The Neumann gap of a decomino

· · A ·
B C D E
F G H I
J · · ·

With ∂ψ/∂n = 0 on the boundary of these 10 unit squares, the continuum −∇² has λ₁ = 0. Bound λ₂. Where does the comparison with a graph lose?

Bounds are rounded outwards (lower ones down, upper ones up). Widths come from the printed bounds.

Let m be the mean of ψ on a square. Over adjacent pairs, Σ(m − m′)² ≤ ∫|∇ψ|², and the variance within the squares is at most ∫|∇ψ|²/π². Adding the variances between and within them gives 1/λ₂ ≤ 1/a + 1/π², where a is the gap of the squares' graph Laplacian.

Dropping FG, GH and HI leaves a tree. Join every pair of squares by its path. By Cauchy–Schwarz, 10/a is at most the largest total length of the paths through one link.

link | smaller side | sizes | each side's summed distances to it | total length
CD | BCFGJ | 5, 5 | 7, 5 | 5×5 + 5×7 + 5×5 = 85
BC | BFJ | 3, 7 | 3, 11 | 3×7 + 7×3 + 3×11 = 75
BF | FJ | 2, 8 | 1, 18 | 2×8 + 8×1 + 2×18 = 60
DE | EI | 2, 8 | 1, 14 | 2×8 + 8×1 + 2×14 = 52
FJ | J | 1, 9 | 0, 26 | 9 + 26 = 35
EI | I | 1, 9 | 0, 22 | 9 + 22 = 31
AD | A | 1, 9 | 0, 16 | 9 + 16 = 25
CG | G | 1, 9 | 0, 16 | 9 + 16 = 25
DH | H | 1, 9 | 0, 16 | 9 + 16 = 25

So a ≥ 2/17 and λ₂ ≥ 0.116. The full Laplacian has the diagonal (1, 2, 3, 4, 2, 3, 3, 3, 2, 1). With 0.388 taken off it, the pivots are 0.612, 1.61, 1.99, 1.48, 0.934, 1.69, 0.490, −6.08, 2.46, 0.0017. Only H's is negative, so a > 0.388 and λ₂ ≥ 0.373. From above, try a bilinear ψ with these corner values:

  ·   · −13 −12   ·
 12   7  −6 −12 −16
 14   9  −2 −12 −15
 20  15  −1 −11 −15
 22  23   ·   ·   ·

Summed from A to J, ∫|∇ψ|² = (160 + 174 + 922 + 424 + 76 + 366 + 1192 + 606 + 76 + 210)/6 = 701, ∫ψ² = (4228 + 4056 + 604 + 2512 + 6844 + 7752 + 1582 + 1824 + 6358 + 14496)/36 = 1396 and ∫ψ = 0. Without its mean, ψ gives λ₂ ≤ 0.503. On triangles of diameter h, Crouzeix–Raviart elements with Liu's correction, and conforming linear ones, give these lower and upper bounds:

h | edges | lower | upper | width/upper | time
1 | 68 | 0.418 | 0.501 | 17% | 8 ms
1/2 | 256 | 0.440 | 0.471 | 6.6% | 20 ms
1/4 | 992 | 0.449 | 0.461 | 2.6% | 40 ms
1/8 | 3904 | 0.4525 | 0.4568 | 0.94% | 0.2 s (also bounding λ₃ to λ₆)

Test each step on an accurate normalized trial state, of energy 0.4546 (uncertified). Its Σ(m − m′)² is 0.3816, which is 84% of that energy. Its means carry 96.5% of the norm, and their Rayleigh quotient on the graph is 0.395, against a ≈ 0.389. The largest jumps in m are 0.29 at GH, 0.27 at CD, 0.25 at FG and 0.22 at BC.